A one-dimensional complex A₂BC with contact forces

The real line holds two bosons A of mass 2 and charge −1, one particle B of mass 1 and charge 1 and one particle C of mass 4 and charge 1. H = Σpᵢ²/2mᵢ + Σgᵢⱼδ(xᵢ − xⱼ) over six pairs (ħ = 1), with the charges' products g(AA) = 1, g(AB) = −1, g(AC) = −1 and g(BC) = 1. Is A₂BC stable, and where is the bottom E of its spectrum?

Decimal bounds, including those on the margin of stability, are rounded outwards (lower ones down, upper ones up). Percentages come from the printed bounds.

A pair of reduced mass μ has the cusp exp(−κ|x|), with κ = −μg: κ(AA) = −1 × 1 = −1, κ(AB) = 1 × 2/3 = 2/3, κ(AC) = 1 × 4/3 = 4/3 and κ(BC) = −1 × 4/5 = −4/5. So AB is bound at −½ × 2/3 × 1 = −1/3 and AC is bound at −½ × 4/3 × 1 = −2/3.

Hall–Post: the internal kinetic energy is the sum of the pairs' relative ones with weights (mᵢ + mⱼ)/9, and each weight divides that pair's energy. Dropping the AA and BC repulsion leaves E ≥ −2 × (1/3)/(1/3) − 2 × (2/3)/(2/3) = −4.

Barta: E is at least the least Hψ/ψ of any positive ψ. The product ψ of the six cusps cancels every δ, and decays in each gap at the rate a = Σκ of the pairs spanning it. With vᵢ = −∂ᵢ ln ψ/mᵢ, the six orderings up to reflection have
ordering | a | v | Hψ/ψ = −Σ½mv² | probability
AABC | 1, 4, 28/15 | −1/2, −3/2, 32/15, 7/15 | −1/4 − 9/4 − 512/225 − 98/225 = −469/90 | 3/508
AACB | 1, 4, 8/15 | −1/2, −3/2, 13/15, 8/15 | −1/4 − 9/4 − 338/225 − 32/225 = −373/90 | 21/1016
ABAC | 1, 1/5, 28/15 | −1/2, 4/5, −5/6, 7/15 | −1/4 − 8/25 − 25/36 − 98/225 = −17/10 | 15/127
ABCA | 1, 1/5, 1 | −1/2, 4/5, −1/5, 1/2 | −1/4 − 8/25 − 2/25 − 1/4 = −9/10 | 28/127
ACAB | 1, 1/5, 8/15 | −1/2, 1/5, −1/6, 8/15 | −1/4 − 2/25 − 1/36 − 32/225 = −1/2 | 105/254
BAAC | 8/15, 1/5, 28/15 | −8/15, 1/6, −5/6, 7/15 | −32/225 − 1/36 − 25/36 − 98/225 = −13/10 | 225/1016
The least value, in AABC, proves E ≥ −469/90 ≥ −5.2112. The probabilities go as 1/Πa, and averaging gives E ≤ −1283/1270 ≤ −1.0102.

The v need not be a gradient. Squaring ∂ᵢ + mᵢvᵢ proves E ≥ −max Σ½mv² whenever the separation speeds of two neighbours, before and after their exchange, add up to at least −2g: −2 for AA, 2 for AB, 2 for AC and −2 for BC. The optimum rounds to this, with v reversed and negated in mirror images.
ordering | v | Σ½mv²
AABC | 0, −0.71, 1.43, 0 | 1.52655
AACB | 0, −1, 0.51, 0 | 1.5202
ABAC | −0.85, −0.15, −0.29, 0.6 | 1.53785
ABCA | −0.65, 0.72, −0.28, 0.83 | 1.5274
ACAB | −0.88, −0.05, 0.44, 1.07 | 1.54545
BAAC | −1.01, 0.29, −0.71, 0.46 | 1.52145
In ACAB, for instance, AC has 0.83 + 1.17 = 2 with CAAB, CA has 0.49 + 1.51 = 2 with AACB and AB has 0.63 + 1.37 = 2 with ACBA. Hence E ≥ −1.54545.

For an upper bound, let the rate in a gap depend freely on the two groups that it separates: a = 1.3 for A–ABC, 0.82 for B–A₂C, 1.9 for C–A₂B, 3.4 for A₂–BC and 0.89 for AB–AC.
ordering | probability, rounded to sum to 1 | v | Σ½mv² | contacts Σga
AABC | 0.0362 | −0.65, −1.05, 1.5, 0.475 | 3.101 | 1.3 − 3.4 + 1.9 = −0.2
AACB | 0.0838 | −0.65, −1.05, 0.645, 0.82 | 2.693 | 1.3 − 3.4 + 0.82 = −1.28
ABAC | 0.1383 | −0.65, 0.41, −0.505, 0.475 | 1.213 | −1.3 − 0.89 − 1.9 = −4.09
ABCA | 0.2021 | −0.65, 0.41, −0.1025, 0.65 | 0.9501 | −1.3 + 0.89 − 1.3 = −1.71
ACAB | 0.3204 | −0.65, 0.1025, 0.035, 0.82 | 0.7809 | −1.3 − 0.89 − 0.82 = −3.01
BAAC | 0.2192 | −0.82, −0.035, −0.505, 0.475 | 1.044 | −0.82 + 0.89 − 1.9 = −1.83
The unrounded entries give E ≤ −1.2143, and sums of 3, 8 and 24 such functions, with identical particles told apart and then symmetrized, give −1.2329, −1.2717 and −1.2829 (1.1 s).

Against E ≤ −1.2829, relative gaps are 212% for Hall–Post, 306% for Barta and 19% for the unrounded v, whose bound is −1.5295 (20 ms). Dropping the AA repulsion lowers that to −1.938. Dropping the BC repulsion lowers that to −1.907. Uncertified, the optimum's multipliers (and the trial state) give probability 0.199 (0.305) to ACAB, 0.188 (0.195) to BAAC and 0.164 (0.175) to ABCA, the trial state's three likeliest orderings, while ⟨δ⟩ is 0.08 (0.32) for AA, 0.61 (0.57) for AB, 1.01 (1.02) for AC and 0.09 (0.30) for BC.

The same bound on the fragments gives thresholds of at least −1.0718 for B + A₂C, −1 for AB + AC, at least −0.8743 for A + ABC, at least −0.6724 for C + A₂B and 0 for A₂ + BC. So A₂BC is stable, by at least 0.2111, or about 16% of |E|.